Smearing bounds for a quantum plasma of two species

Point charges Z fill space on a rigid background of charge density −3/(4πr_s³), with Coulomb forces, in Hartree units. We bound the ground-state energy per particle, ε, at r_s = 0.08, 0.4, 3 and 15.

Species | Fixed share | Z | Mass | Statistics
A | 0.1 | 4 | 1 | Bose
B | 0.9 | 5 | 2 | Fermi, one flavour

Bounds are rounded outwards (lower ones down, upper ones up), and each species' trial energy is rounded up. Gaps come from the printed numbers.

Following Lieb and Narnhofer, smear each charge over a radius R, with a share Q(y) of it within yR. By Newton's theorem that lowers the repulsion, and with the self-energies Z²α/R added the electrostatic energy is positive. Here α = (1 + ∫₀¹Q²/y² dy)/2. The background costs ZβR²/(2r_s³) more, with β = ∫₀¹y² dQ. The best R = r_s∛(Zα/β) bounds the potential energy by −cZ^(5/3)/r_s, where c = (3/2)∛(α²β).

(a) The density ∝ y²(1 + 3y)(1 − y³) has Q = (24/29)y⁵ + (60/29)y⁶ − (15/29)y⁸ − (40/29)y⁹, so Q²/y² = (576/841)y⁸ + (2880/841)y⁹ + (3600/841)y¹⁰ − (720/841)y¹¹ − (3720/841)y¹² − (4800/841)y¹³ + (225/841)y¹⁴ + (1200/841)y¹⁵ + (1600/841)y¹⁶. Then 2α = 1 + 64/841 + 288/841 + 3600/9251 − 60/841 − 3720/10933 − 2400/5887 + 15/841 + 75/841 + 1600/14297 = 17278711/14311297, and β = 120/203 + 45/29 − 12/29 − 360/319 = 1341/2233. So ∛(α/β) = 1.002 and c ≤ 0.9040.

(b) The density ∝ (1 + 2y²)(1 − y⁴) has Q = (105/116)y³ + (63/58)y⁵ − (45/116)y⁷ − (35/58)y⁹, so Q²/y² = (11025/13456)y⁴ + (6615/3364)y⁶ + (3213/6728)y⁸ − (3255/1682)y¹⁰ − (15615/13456)y¹² + (1575/3364)y¹⁴ + (1225/3364)y¹⁶. Then 2α = 1 + 2205/13456 + 945/3364 + 357/6728 − 3255/18502 − 15615/174928 + 105/3364 + 1225/57188 = 2627730/2044471, and β = 63/116 + 45/58 − 35/116 − 315/638 = 167/319. So ∛(α/β) = 1.071 and c ≤ 0.9003.

(c) The density ∝ y²(1 + 4y)(1 − y) has Q = (14/9)y⁵ + (35/9)y⁶ − (40/9)y⁷, so Q²/y² = (196/81)y⁸ + (980/81)y⁹ + (35/27)y¹⁰ − (2800/81)y¹¹ + (1600/81)y¹². Then 2α = 1 + 196/729 + 98/81 + 35/297 − 700/243 + 1600/1053 = 128786/104247, and β = 10/9 + 35/12 − 280/81 = 185/324. So ∛(α/β) = 1.027 and c ≤ 0.9026.

The uniform ball has α = β = 3/5 and c = 9/10, the best of these. Here ⟨Z^(5/3)⟩ = 0.1 × 10.0794 + 0.9 × 14.6201 = 14.1660, which one radius for all would raise to ∛(⟨Z²⟩²⟨Z⟩) = ∛(24.1² × 4.9) = 14.1713. Ideal Fermi seas bound the kinetic energy by (0.9 × 0.283376)/r_s² = 0.255038/r_s². From above, fermions take the best of a Fermi sea and a polarized determinant of Gaussians on a bcc lattice while bosons take a Bogoliubov state or a bcc crystal of Gaussians. The species are either mixed but independent, or apart in neutral domains, and the table has each one's energy per particle.

r_s | 0.08 | 0.4 | 3 | 15
ε ≥, uniform balls of one radius | −119.6 | −30.30 | −4.224 | −0.8492
ε ≥, (a) | −120.3 | −30.43 | −4.241 | −0.8527
ε ≥, (b) | −119.6 | −30.30 | −4.223 | −0.8492
ε ≥, (c) | −120.0 | −30.38 | −4.234 | −0.8513
ε ≥, uniform balls with R ∝ ∛Z | −119.6 | −30.28 | −4.222 | −0.8489
A mixed | −18.2 (Bogoliubov) | −6.40 (crystal) | −1.140 (crystal) | −0.2463 (crystal)
B mixed | −58.2 (sea) | −22.83 (crystal) | −3.806 (crystal) | −0.8096 (crystal)
ε ≤, mixed | −54.2 | −21.18 | −3.539 | −0.7532
A apart | −39.7 (Bogoliubov) | −10.84 (crystal) | −2.430 (crystal) | −0.5503 (crystal)
B apart | −58.6 (sea) | −23.37 (crystal) | −3.909 (crystal) | −0.8323 (crystal)
ε ≤, apart | −56.7 | −22.11 | −3.761 | −0.8041
best gap/(0.9⟨Z^(5/3)⟩/r_s) | 39% | 26% | 11% | 5.3%